Building the Kantorovich potential of four electrons on 8 sites of a honeycomb lattice

A finite lattice model has four electrons, at most two per site. Along two unit vectors at 60°, the sites are A (4,0), B (2,1), C (3,1), D (3,2), E (1,3), F (2,3), G (0,4), H (2,4):

      A
   B C
      D
   E F
  G   H

The softened Coulomb pair energy 240/(r + 2) is rounded to w = 80, 64, 60, 52, 48, 44, 40 at squared distances r² = 1, 3, 4, 7, 9, 12, 16. A pair on one site has w = 120. The mean occupations are ρ = A 0.95, B 0.3, C 0.45, D 0.45, E 0.35, F 0.95, G 0.2, H 0.35. A plan is a mixture of configurations (lists of occupied sites) with these means, and V is the least mean repulsion of any plan. No quantum state with these occupations has less.

The pair energies are
    A   B   C   D   E   F   G   H
A 120  64  80  64  48  52  40  44
B     120  80  64  64  60  52  48
C         120  80  60  64  48  52
D             120  64  80  52  64
E                 120  80  80  64
F                     120  64  80
G                         120  60
H                             120

Given any potential u on the sites, call a configuration's repulsion minus its sum of u its net energy. If c is the lowest of the 266 net energies, averaging gives V ≥ c + Σ u_i ρ_i. Start from the Hartree potential Σ_j w_ij ρ_j, rounded: u = A 288, B 268, C 300, D 301, E 277, F 315, G 232, H 261. The lowest is ACEF, with c = 384 − 288 − 300 − 277 − 315 = −796, so V ≥ −796 + 1158.4 = 362.4.

If every lowest configuration has at most k electrons in a set S, but ρ(S) > k, raising u on S by δ gains δ(ρ(S) − k), until a fuller configuration ties. Each step scans many sets for an S with a large gain. It lists the configurations that are lowest, then one that ties with them soonest and its present net energy. A site written twice counts double, and is raised by 2δ.
1. S = BG has ρ = 0.5 but gets none from ACEF. ABDF has 1 there, at 384 − 288 − 268 − 301 − 315 = −788, so δ = 8. Now u = (288, 276, 300, 301, 277, 315, 240, 261), c = −796, V ≥ 366.4.
2. S = BCDEGH has ρ = 2.1 but gets 2 from ABDF, ACEF. ADEH has 3 there, at 348 − 288 − 301 − 277 − 261 = −779, so δ = 17. Now u = (288, 293, 317, 318, 294, 315, 257, 278), c = −830, V ≥ 368.1.
3. S = FH has ρ = 1.3 but gets 1 from ABDF, ACEF, ADEH. ABFH has 2 there, at 348 − 288 − 293 − 315 − 278 = −826, so δ = 4. Now u = (288, 293, 317, 318, 294, 319, 257, 282), c = −834, V ≥ 369.3.
4. S = BCDEFGH has ρ = 3.05 but gets 3 from ABDF, ABFH, ACEF, ACFH, ADEH. BCFH has 4 there, at 384 − 293 − 317 − 319 − 282 = −827, so δ = 7. Now u = (288, 300, 324, 325, 301, 326, 264, 289), c = −855, V ≥ 369.65.
5. S = G has ρ = 0.2 but gets none from ABDF, ABFH, ACEF, ACFH, ADEH, BCFH, CDEH. ACFG has 1 there, at 348 − 288 − 324 − 326 − 264 = −854, so δ = 1. Now u = (288, 300, 324, 325, 301, 326, 265, 289), c = −855, V ≥ 369.85.
6. S = DEFFGH has ρ = 3.25 but gets 3 from ABDF, ABFH, ACEF, ACFG, ACFH, ADEH, BCFH, CDEH. ADEF has 4 there, at 388 − 288 − 325 − 301 − 326 = −852, so δ = 3. Now u = (288, 300, 324, 328, 304, 332, 268, 292), c = −864, V ≥ 370.6.

The lowest configurations can now be mixed into ρ, and such a plan attains the bound:
probability | configuration | repulsion | sum of u
0.25 | ACEF | 80 + 48 + 52 + 60 + 64 + 80 = 384 | 1248
0.2 | ADFG | 64 + 52 + 40 + 80 + 52 + 64 = 352 | 1216
0.15 | ABDF | 64 + 64 + 52 + 64 + 60 + 80 = 384 | 1248
0.15 | ACFH | 80 + 52 + 44 + 64 + 52 + 80 = 372 | 1236
0.1 | ABFH | 64 + 52 + 44 + 60 + 48 + 80 = 348 | 1212
0.05 | ADEF | 64 + 48 + 52 + 64 + 80 + 80 = 388 | 1252
0.05 | ADEH | 64 + 48 + 44 + 64 + 64 + 64 = 348 | 1212
0.05 | BCFH | 80 + 60 + 48 + 64 + 52 + 80 = 384 | 1248
Hence V = 0.25·384 + 0.2·352 + 0.15·384 + 0.15·372 + 0.1·348 + 0.05·388 + 0.05·348 + 0.05·384 = 370.6, which is 208.4 below the mean field, ½Σ_ij w_ij ρ_i ρ_j = 579. Relative to that 208.4, the gap was 3.9% initially, 2.0% after step 1, 0.62% after step 3 and 0.36% after step 5.